A one-dimensional cluster ABCD with contact forces

The real line holds one particle A of mass 1, one particle B of mass 1, one particle C of mass 1 and one particle D of mass 2. H = Σpᵢ²/2mᵢ + Σgᵢⱼδ(xᵢ − xⱼ) over six pairs (ħ = 1), where g(AB) = −1, g(AC) = 1, g(AD) = −3, g(BC) = −4, g(BD) = −1 and g(CD) = −2. Is ABCD stable, and where is the bottom E of its spectrum?

Decimal bounds, including those on the margin of stability, are rounded outwards (lower ones down, upper ones up). Percentages come from the printed bounds.

A pair of reduced mass μ has the cusp exp(−κ|x|), with κ = −μg: κ(AB) = 1 × 1/2 = 1/2, κ(AC) = −1 × 1/2 = −1/2, κ(AD) = 3 × 2/3 = 2, κ(BC) = 4 × 1/2 = 2, κ(BD) = 1 × 2/3 = 2/3 and κ(CD) = 2 × 2/3 = 4/3. So AB is bound at −½ × 1/2 × 1 = −1/4, AD is bound at −½ × 2 × 3 = −3, BC is bound at −½ × 2 × 4 = −4, BD is bound at −½ × 2/3 × 1 = −1/3 and CD is bound at −½ × 4/3 × 2 = −4/3.

Hall–Post: the internal kinetic energy is the sum of the pairs' relative ones with weights (mᵢ + mⱼ)/5, and each weight divides that pair's energy. Dropping the AC repulsion leaves E ≥ −(1/4)/(2/5) − 3/(3/5) − 4/(2/5) − (1/3)/(3/5) − (4/3)/(3/5) = −1325/72 ≥ −18.4028.

Barta: E is at least the least Hψ/ψ of any positive ψ. The product ψ of the six cusps cancels every δ, and decays in each gap at the rate a = Σκ of the pairs spanning it. With vᵢ = −∂ᵢ ln ψ/mᵢ, the twelve orderings up to reflection have
ordering | a | v | Hψ/ψ = −Σ½mv² | probability, rounded to sum to 1
ABCD | 2, 25/6, 4 | −2, −13/6, 1/6, 2 | −301/36 | 0.0664
ABDC | 2, 25/6, 17/6 | −2, −13/6, 2/3, 17/6 | −317/36 | 0.0938
ACBD | 2, 35/6, 4 | −2, −23/6, 11/6, 2 | −541/36 | 0.0475
ACDB | 2, 35/6, 19/6 | −2, −23/6, 4/3, 19/6 | −581/36 | 0.0600
ADBC | 2, 2, 17/6 | −2, 0, −5/6, 17/6 | −229/36 | 0.1954
ADCB | 2, 2, 19/6 | −2, 0, −7/6, 19/6 | −277/36 | 0.1748
BACD | 19/6, 25/6, 4 | −19/6, −1, 1/6, 2 | −343/36 | 0.0420
BADC | 19/6, 25/6, 17/6 | −19/6, −1, 2/3, 17/6 | −359/36 | 0.0592
BCAD | 19/6, 2, 4 | −19/6, 7/6, −2, 2 | −421/36 | 0.0874
BDAC | 19/6, 35/6, 17/6 | −19/6, −4/3, 3, 17/6 | −551/36 | 0.0423
CABD | 17/6, 35/6, 4 | −17/6, −3, 11/6, 2 | −511/36 | 0.0335
CBAD | 17/6, 2, 4 | −17/6, 5/6, −2, 2 | −373/36 | 0.0977
The least value, in ACDB, proves E ≥ −581/36 ≥ −16.1389. The probabilities go as 1/Πa, and averaging with their unrounded values gives E ≤ −62524/6381 ≤ −9.7984.

The v need not be a gradient. Squaring ∂ᵢ + mᵢvᵢ proves E ≥ −max Σ½mv² whenever the separation speeds of two neighbours, before and after their exchange, add up to at least −2g: 2 for AB, −2 for AC, 6 for AD, 8 for BC, 2 for BD and 4 for CD. The optimum rounds to this, with v reversed and negated in mirror images.
ordering | v | Σ½mv²
ABCD | −2.14, −2.66, 0.74, 2.03 | 10.2223
ABDC | −2.36, −1.95, 0.53, 3.24 | 10.21575
ACBD | −1.55, −3.23, 1.37, 1.7 | 10.24615
ACDB | −1.52, −3.05, 0.97, 2.64 | 10.23215
ADBC | −2.76, −0.1, −0.58, 3.54 | 10.2528
ADCB | −2.72, −0.28, −0.3, 3.58 | 10.2308
BACD | −3.33, −0.81, −0.03, 2.09 | 10.24105
BADC | −3.05, −1.46, 0.87, 2.75 | 10.2552
BCAD | −3.09, 1.08, −1.7, 1.86 | 10.26185
BDAC | −2.61, −1.06, 2.61, 2.14 | 10.2255
CABD | −2.31, −2.63, 1.34, 1.79 | 10.2284
CBAD | −3.22, 0.61, −1.36, 1.98 | 10.21545
In ADBC, for instance, AD has 2.66 + 3.34 = 6 with DABC, DB has −0.48 + 2.48 = 2 with ABDC and BC has 4.12 + 3.88 = 8 with ADCB. Hence E ≥ −10.26185.

For an upper bound, let the rate in a gap depend freely on the two groups that it separates: a = 2.3 for A–BCD, 3.2 for B–ACD, 3.1 for C–ABD, 4 for D–ABC, 4.4 for AB–CD, 5.4 for AC–BD and 2.5 for AD–BC.
ordering | probability, rounded to sum to 1 | v | Σ½mv² | contacts Σga
ABCD | 0.0706 | −2.3, −2.1, 0.4, 2 | 8.930 | −2.3 − 17.6 − 8 = −27.9
ABDC | 0.0911 | −2.3, −2.1, 0.65, 3.1 | 10.08 | −2.3 − 4.4 − 6.2 = −12.9
ACBD | 0.0575 | −2.3, −3.1, 1.4, 2 | 12.43 | 2.3 − 21.6 − 4 = −23.3
ACDB | 0.0719 | −2.3, −3.1, 1.1, 3.2 | 13.78 | 2.3 − 10.8 − 3.2 = −11.7
ADBC | 0.1602 | −2.3, −0.1, −0.6, 3.1 | 7.640 | −6.9 − 2.5 − 12.4 = −21.8
ADCB | 0.1552 | −2.3, −0.1, −0.7, 3.2 | 8.020 | −6.9 − 5 − 12.8 = −24.7
BACD | 0.0507 | −3.2, −1.2, 0.4, 2 | 9.920 | −3.2 + 4.4 − 8 = −6.8
BADC | 0.0654 | −3.2, −1.2, 0.65, 3.1 | 11.07 | −3.2 − 13.2 − 6.2 = −22.6
BCAD | 0.0893 | −3.2, 0.7, −1.5, 2 | 10.49 | −12.8 + 2.5 − 12 = −22.3
BDAC | 0.0533 | −3.2, −1.1, 2.3, 3.1 | 13.78 | −3.2 − 16.2 + 3.1 = −16.3
CABD | 0.0427 | −3.1, −2.3, 1.4, 2 | 12.43 | 3.1 − 5.4 − 4 = −6.3
CBAD | 0.0921 | −3.1, 0.6, −1.5, 2 | 10.11 | −12.4 − 2.5 − 12 = −26.9
The unrounded entries give E ≤ −10.0000, and sums of 3, 8 and 24 such functions give −10.0387, −10.0706 and −10.0948 (1.0 s).

Against E ≤ −10.0948, relative gaps are 82% for Hall–Post, 60% for Barta and 1.4% for the unrounded v, whose bound is −10.2362 (30 ms). Dropping the AC repulsion lowers that to −11.292. Uncertified, the optimum's multipliers (and the trial state) give probability 0.129 (0.146) to ADCB, 0.131 (0.145) to ADBC and 0.091 (0.092) to CBAD, the trial state's three likeliest orderings, while ⟨δ⟩ is 1.20 (1.21) for AB, 0.88 (0.99) for AC, 2.05 (2.04) for AD, 2.20 (2.18) for BC, 1.61 (1.61) for BD and 1.81 (1.77) for CD.

The same bound on the fragments gives thresholds of −7 for AD + BC, at least −6.9358 for A + BCD, at least −4.1310 for C + ABD, at least −4.0363 for D + ABC, at least −3.8046 for B + ACD, −19/12 for AB + CD and −1/3 for AC + BD. So ABCD is stable, by at least 3.0948 and at most 3.2362, against AD + BC.